Ground-state phase diagram of the lattice gas on the fcc lattice

The infinite fcc lattice consists of the integer points (x, y, z) with x + y + z even, with metric R² = x² + y² + z². Each site has an occupation n = 0 or 1, and H = Σ V nᵢnⱼ + Σ W nᵢnⱼnₖ − Σ μ nᵢ, counting each pair once, with couplings labelled by symmetry class. W acts on every image of the equilateral triangle (0,0,0), (1,1,0), (1,0,1) (8 per site).

class | R² | example | pairs per site
1 | 2 | (0,0,0) to (1,1,0) | 6

Bound the ground-state energy per site, E₀, for all real V₁, W and μ.

With spatial averages θ = ⟨n⟩, P = ⟨nᵢnⱼ⟩ and T = ⟨nᵢnⱼnₖ⟩, the energy per site is E = −μθ + 6V₁P₁ + 8WT. An inequality that holds in every state of a small cluster can be averaged over all the cluster's symmetry images. That makes it a linear constraint on these moments in any configuration, periodic or not. Below, a, b, c, … are the values on a cluster's sites, in order, and brackets give the classes of their pairs.

On the equilateral triangle a (0,0,0), b (1,1,0), c (1,0,1) [all pairs in class 1; abc in T], ⟨ab(1−c) + ac(1−b) + bc(1−a)⟩ = 3P₁ − 3T, so L₁ = P₁ − T ≥ 0.
On the sites of L₁, ⟨a(1−b)(1−c) + b(1−a)(1−c) + c(1−a)(1−b)⟩ = 3θ − 6P₁ + 3T, so L₂ = θ − 2P₁ + T ≥ 0.
On the sites of L₁, L₃ = ⟨(1−a)(1−b)(1−c)⟩ = 1 − 3θ + 3P₁ − T ≥ 0.
On the regular tetrahedron a (0,0,0), b (1,1,0), c (1,0,1), d (0,1,1), add these lines, whose means follow the arrows:
  a + b + c + d → 4θ
  −2(ab + ac + ad + bc + bd + cd) → −12P₁
  3(abc + abd + acd + bcd) → 12T
Over 2⁴ states the least sum is 0, so L₄ = θ − 3P₁ + 3T ≥ 0.
On the sites of L₄, add:
  −4(a + b + c + d) → −16θ
  4(ab + ac + ad + bc + bd + cd) → 24P₁
  −3(abc + abd + acd + bcd) → −12T
Over 2⁴ states the least sum is −4, so L₅ = 1 − 4θ + 6P₁ − 3T ≥ 0.

These, with the obvious T ≥ 0, enclose a polytope with 5 vertices. As E is linear, its least value at a vertex bounds E₀ from below.

vertex | k with Lₖ = 0 | θ | P₁ | T | E
I | 1, 2, 3, 5 | 1 | 1 | 1 | 6V₁ + 8W − μ
II | 1, 2, 4 | 0 | 0 | 0 | 0
III | 3, 4, 5 | 1/2 | 1/6 | 0 | (2V₁ − μ)/2
IV | 2, 3, 4 | 3/4 | 1/2 | 1/4 | (12V₁ + 8W − 3μ)/4
V | 1, 5 | 1/4 | 0 | 0 | −μ/4

Periodic structures realize these:
I: the full lattice.
II: the empty lattice.
III: particles only where y ≡ 0 mod 2 (2-site cell, L1₀ order).
IV: vacancies only at (0,0,0), with periods (2,0,0), (0,2,0), (0,0,2) (4-site cell, L1₂ order).
V: particles only at (0,0,0), with periods (2,0,0), (0,2,0), (0,0,2) (4-site cell, L1₂ order).

As all 5 are realized, the bound is always exact. A realized vertex is a ground state wherever no adjacent vertex (in brackets) is lower:
I: μ ≥ 6V₁ + 8W (II), μ ≥ 10V₁ + 16W (III), μ ≥ 12V₁ + 24W (IV), 3μ ≥ 24V₁ + 32W (V).
II: 6V₁ + 8W ≥ μ (I), 2V₁ ≥ μ (III), 12V₁ + 8W ≥ 3μ (IV), μ ≤ 0 (V).
III: 10V₁ + 16W ≥ μ (I), μ ≥ 2V₁ (II), 8V₁ + 8W ≥ μ (IV), μ ≥ 4V₁ (V).
IV: 12V₁ + 24W ≥ μ (I), 3μ ≥ 12V₁ + 8W (II), μ ≥ 8V₁ + 8W (III).
V: 24V₁ + 32W ≥ 3μ (I), μ ≥ 0 (II), 4V₁ ≥ μ (III).

The last table starts from the box in which each moment has its own range, and admits the Lₖ by cluster size. It counts the region's vertices and those that a structure realizes. The searches whose results were kept took 0.03 s, with candidate clusters and inequalities already listed.

inequalities | vertices | realized | relative volume
none | 8 | 2 | 72.0
up to 3 sites | 4 | 2 | 1.33
up to 4 sites | 5 | 5 | 1.00